Second-order bounds on the occupation of 8σ in chlorine monofluoride

Chlorine monofluoride, ClF, has a bond of 1.64 Å, with z pointing from Cl to F. Ĥ is the Coulomb Hamiltonian of 10 electrons (16 more are frozen) in 8 orbitals: 2π⁴ 7σ² 3π⁴ of Hartree–Fock (RHF) in cc-pVTZ, and the span of their 3 most occupied MP2 natural virtuals. Its rounded integrals define a finite-basis problem, not the continuum one. Energies are in Eh, with totals counted from E(RHF) = −558.900 Eh. The Fock levels are 2π −0.720 (87% on F), 7σ −0.694 (60% on F), 3π −0.493 (87% on Cl), 8σ 0.254 (64% on Cl) and 4π 1.057. Percentages are uncertified weights of orbitals on atoms and, below, of vectors in excitations i → a of the RHF determinant (only the largest are listed).

ψ is the lowest of 326 ¹A₁ states (in C₂v), and A is the occupation of 8σ, the number of electrons in that orbital. Operators are projected on these states. Enclose ⟨A⟩ in ψ with a width quadratic in the error of the trial states φ: the normalized Møller–Plesset wavefunctions through a given order. A sharp floor under the second level may be used. Bounds are rounded outwards. Widths are taken from the printed bounds; other table entries, intermediate steps and diagnostics use unrounded values.

As exceptions, shares of the width and ratios quoted in the text come from the printed numbers. The bound s on the sine of φ's angle to ψ is rounded up.

The one-electron matrix of A has the rounded eigenvalues 0 (×7), 1. Filling the unrounded ones from either end with 5 pairs gives A₋ = 0 ≤ A ≤ A₊ = 2. The second ¹A₁ level (55% 3π² → 8σ²), rounded down, is β = 0.556. A verified Cholesky factorization of Ĥ − β plus a rank-one term proves that only ψ lies below it (this step needs the whole matrix, and is not timed below). Let E and a be the means in φ, r = (Ĥ − E)φ, σ = ‖r‖ and f = (A − a)φ. By Temple and Eckart, the sine of φ's angle to ψ is at most s = σ/√(σ² + (β − E)²).

For x ⊥ φ, subtracting [Ĥ, |x⟩⟨φ| − |φ⟩⟨x|] from A leaves ⟨A⟩ unchanged since ψ is an eigenstate (the hypervirial theorem). In φ, the mean becomes a′ = a − 2⟨r, x⟩ and the spread ρ = ‖f − Kx‖, where K is Ĥ − E projected off φ. Splitting ψ along and across φ then puts ⟨A⟩ between a′ ∓ 2sρ + s²(A∓ − a′ ∓ 2σ‖x‖), and solving Kx ≈ f removes the term linear in s.

Order 3 has E = −0.0885 and σ = 0.02233, so s = 0.02233/√(0.02233² + 0.6445²) ≈ 0.0347. It has a = 0.04370, ‖f‖ = 0.2690 and ⟨r, f⟩ = −0.000173. On f, K has mean 1.6621 and root mean square 1.7729, so the best multiple is x = (1.6621/1.7729²) f = 0.529 f, with ρ = 0.2690×√(1 − (1.6621/1.7729)²) ≈ 0.0936. With x minimizing ρ among m vectors f, Kf, …:
m | ms | ρ | ‖x‖ | a′ | 2sρ | lower | upper
0 | – | 0.269 | 0 | 0.04370 | 0.0186 | 0.025 | 0.065
1 | 2 | 0.0936 | 0.142 | 0.04388 | 0.00648 | 0.037 | 0.053
2 | 6 | 0.0396 | 0.178 | 0.04458 | 0.00274 | 0.0417 | 0.0497
4 | 12 | 0.0115 | 0.190 | 0.04457 | 0.000799 | 0.0437 | 0.0478
8 | 17 | 0.00115 | 0.193 | 0.04463 | 7.97×10⁻⁵ | 0.0444 | 0.0471
16 | 24 | 5.23×10⁻⁶ | 0.193 | 0.04464 | 3.62×10⁻⁷ | 0.0445 | 0.0470

At m = 8 the bounds are 0.04463 − 7.97×10⁻⁵ − 0.00120×(0.045 + 0.0086) and 0.04463 + 7.97×10⁻⁵ + 0.00120×(1.955 + 0.0086). The two terms in ρ are then 5.9% of the width, against 93% at m = 0. The last x is 79% 7σ² → 8σ² and 12% 3π² → 8σ², and its largest contributions to a′ − a are 0.00034 (7σ² → 8σ²), 0.00024 (3π² → 8σ²) and 0.00020 (2π² 7σ² → 8σ² 4π²).

Diagonalization gives 0.0446850, from which these errors are counted. Each row uses the first m within 15% of its best width, and the last column divides its width by 0.0447, the distance from RHF's 0 to the uncertified true 0.0447 (A₋ or A₊ marks a bound no better than that):
φ | dimension | σ | s | error of a | of the last a′ | width at m = 0 | m used | lower | upper | relative width
RHF | 1 | 0.484 | 0.657 | −0.045 | −0.045 | 0.87 | 0 | A₋ | 0.87 | 19
order 1 | 43 | 0.161 | 0.244 | −0.011 | −0.0026 | 0.27 | 4 | 0.03 | 0.17 | 3.1
order 2 | 249 | 0.0572 | 0.0885 | −0.0043 | −0.00034 | 0.11 | 8 | 0.043 | 0.061 | 0.40
order 3 | 326 | 0.0223 | 0.0347 | −0.00099 | −4.9×10⁻⁵ | 0.040 | 8 | 0.0444 | 0.0471 | 0.060
order 4 | 326 | 0.00890 | 0.0139 | −0.00057 | −8.8×10⁻⁶ | 0.016 | 8 | 0.04463 | 0.04508 | 0.010
order 6 | 326 | 0.00131 | 0.00203 | −7.9×10⁻⁵ | −5.4×10⁻⁷ | 0.0023 | 16 | 0.0446842 | 0.0446926 | 0.00019

For RHF the commutator gains less than 15%. From order 1 to order 6, s falls 120-fold, the plain width 120-fold and the corrected one 17000-fold. The largest changes of occupation from RHF are 2π −0.021, 7σ −0.042, 3π −0.013, 8σ +0.045 and 4π +0.031 (uncertified).

Changing Cl–F from 1.64 Å, with new orbitals, order 6 gives:
Cl–F | RHF | range | s | m | ρ | a′ | lower | upper
1.40 Å | 0 | [0, 2] | 0.00067 | 16 | 1.9×10⁻⁶ | 0.0236109 | 0.0236108 | 0.0236118
1.90 Å | 0 | [0, 2] | 0.0060 | 16 | 0.00011 | 0.094800 | 0.094794 | 0.094870
2.20 Å | 0 | [0, 2] | 0.017 | 16 | 0.0011 | 0.21104 | 0.21094 | 0.21154
2.60 Å | 0 | [0, 2] | 0.080 | 16 | 0.0052 | 0.458 | 0.453 | 0.469

So ⟨A⟩ rises at each step from 1.40 Å to 2.60 Å.